Second-order bounds on the double occupancy of C5 in cis-hex-3-ene-1,5-diyne

cis-Hex-3-ene-1,5-diyne, C₆H₄, has the SMILES C#C/C=C\C#C, whose order numbers its heavy atoms. It is held planar, with these (y, z) in Å and their images under y → −y: C1 (2.23, −1.06), C2 (1.50, −0.10), C3 (0.68, 1.06), H on C1 (2.86, −1.92). The other hydrogens lie on the outer bisectors, with C–H = 1.09 Å. Ĥ is the Coulomb Hamiltonian of 6 π electrons (34 more are frozen) in 6 orbitals: π₁² π₂² π₃² of Hartree–Fock (RHF) in cc-pVDZ, and the 3 virtual π combinations closest to the STO-3G space. Its rounded integrals define a finite-basis problem, not the continuum one. Energies are in Eh, with totals counted from E(RHF) = −229.400 Eh. The Fock levels are π₁ −0.492 (25% each on C3 and C4), π₂ −0.419 (26% each on C2 and C5), π₃ −0.324 (22% each on C3 and C4), π₄ 0.165 (30% each on C3 and C4), π₅ 0.375 (25% each on C2 and C5) and π₆ 0.464 (20% each on C2 and C5). Percentages are uncertified weights of orbitals on atoms and, below, of vectors in excitations i → a of the RHF determinant (only the largest are listed).

ψ is the lowest of 92 ¹A₁ states (in C₂v), and A is the double occupancy of C5, n↑n↓ in its atomic π orbital, averaged over its C₂v images. Operators are projected on these states. Atomic orbitals are the valence STO-3G functions, projected on the active orbitals and Löwdin-orthogonalized. Enclose ⟨A⟩ in ψ with a width quadratic in the error of the trial states φ: configuration interaction truncated by excitation rank. A sharp floor under the second level may be used. Bounds are rounded outwards. Widths are taken from the printed bounds; other table entries, intermediate steps and diagnostics use unrounded values.

As exceptions, shares of the width and ratios quoted in the text come from the printed numbers. The bound s on the sine of φ's angle to ψ is rounded up.

On the ¹A₁ states, verified factorizations give A₋ = 0 ≤ A ≤ A₊ = 1. The second ¹A₁ level (40% π₂ → π₄), rounded down, is β = 0.265. A verified Cholesky factorization of Ĥ − β plus a rank-one term proves that only ψ lies below it (this step needs the whole matrix, and is not timed below). Let E and a be the means in φ, r = (Ĥ − E)φ, σ = ‖r‖ and f = (A − a)φ. By Temple and Eckart, the sine of φ's angle to ψ is at most s = σ/√(σ² + (β − E)²).

For x ⊥ φ, subtracting [Ĥ, |x⟩⟨φ| − |φ⟩⟨x|] from A leaves ⟨A⟩ unchanged since ψ is an eigenstate (the hypervirial theorem). In φ, the mean becomes a′ = a − 2⟨r, x⟩ and the spread ρ = ‖f − Kx‖, where K is Ĥ − E projected off φ. Splitting ψ along and across φ then puts ⟨A⟩ between a′ ∓ 2sρ + s²(A∓ − a′ ∓ 2σ‖x‖), and solving Kx ≈ f removes the term linear in s.

CISDTQ has E = −0.0710 and σ = 0.01125, so s = 0.01125/√(0.01125² + 0.3360²) ≈ 0.0335. It has a = 0.18389, ‖f‖ = 0.2732 and ⟨r, f⟩ = 8.04×10⁻⁵. On f, K has mean 0.76449 and root mean square 0.79639, so the best multiple is x = (0.76449/0.79639²) f = 1.21 f, with ρ = 0.2732×√(1 − (0.76449/0.79639)²) ≈ 0.077. With x minimizing ρ among m vectors f, Kf, …:
m | ms | ρ | ‖x‖ | a′ | 2sρ | lower | upper
0 | – | 0.273 | 0 | 0.18389 | 0.0183 | 0.165 | 0.204
1 | 0.3 | 0.0766 | 0.329 | 0.18370 | 0.00512 | 0.178 | 0.190
2 | 0.9 | 0.0210 | 0.389 | 0.18373 | 0.00140 | 0.1821 | 0.1861
4 | 1 | 0.00547 | 0.399 | 0.18374 | 0.000366 | 0.1831 | 0.1851
8 | 2 | 0.000379 | 0.401 | 0.18372 | 2.53×10⁻⁵ | 0.1834 | 0.1847
16 | 4 | 3.17×10⁻⁷ | 0.401 | 0.18372 | 2.12×10⁻⁸ | 0.1835 | 0.1847

At m = 8 the bounds are 0.18372 − 2.53×10⁻⁵ − 0.00112×(0.184 + 0.0090) and 0.18372 + 2.53×10⁻⁵ + 0.00112×(0.816 + 0.0090). The two terms in ρ are then 3.9% of the width, against 94% at m = 0. The last x is 26% π₁ → π₅, 24% π₂ → π₆ and 15% π₂ → π₄, and its largest contributions to a′ − a are −0.00014 (π₁² π₂² π₃² → π₄² π₅² π₆²), −3.4×10⁻⁵ (π₁ π₂² π₃² → π₄² π₅ π₆²) and −2.7×10⁻⁵ (π₁² π₂ π₃² → π₄ π₅² π₆²).

Diagonalization gives 0.1837, from which these errors are counted. Each row uses the first m within 15% of its best width (before clipping to A's range), and the last column divides its width by 0.0703, the distance from RHF's 0.2540 to the uncertified true 0.1837 (A₋ or A₊ marks a bound no better than that):
φ | dimension | σ | s | error of a | of the last a′ | width at m = 0 | m used | lower | upper | relative width
RHF | 1 | 0.239 | 0.670 | 0.070 | −0.0073 | 1.0 | 4 | A₋ | 0.68 | 9.7
CISD | 30 | 0.0758 | 0.223 | 0.0075 | 7.9×10⁻⁵ | 0.31 | 4 | 0.168 | 0.231 | 0.90
CISDT | 62 | 0.0741 | 0.218 | 0.0070 | 9.3×10⁻⁵ | 0.29 | 4 | 0.168 | 0.229 | 0.87
CISDTQ | 87 | 0.0112 | 0.0335 | 0.00017 | −7.2×10⁻⁷ | 0.039 | 8 | 0.1834 | 0.1847 | 0.018
CISDTQ5 | 91 | 0.0104 | 0.0309 | 0.00014 | −3.4×10⁻⁷ | 0.036 | 8 | 0.1835 | 0.1846 | 0.016

From CISD to CISDTQ5, s falls 7.2-fold, the plain width 8.6-fold and the corrected one 57-fold. The RHF value, 0.25399, is first excluded by CISD, and CISDTQ5 proves that correlation in this space lowers ⟨A⟩ by 0.0693 to 0.0705.

Changing C3–C4 from 1.36 Å (moving its two sides rigidly), with new orbitals, CISDTQ5 gives:
C3–C4 | RHF | range | s | m | ρ | a′ | lower | upper
1.20 Å | 0.253 | [0, 1] | 0.024 | 8 | 0.00032 | 0.18146 | 0.18134 | 0.18194
1.50 Å | 0.255 | [0, 1] | 0.039 | 8 | 0.00042 | 0.1854 | 0.1851 | 0.1867
1.60 Å | 0.255 | [0, 1] | 0.044 | 8 | 0.00044 | 0.1864 | 0.1859 | 0.1881

So ⟨A⟩ rises at each step up to 1.50 Å.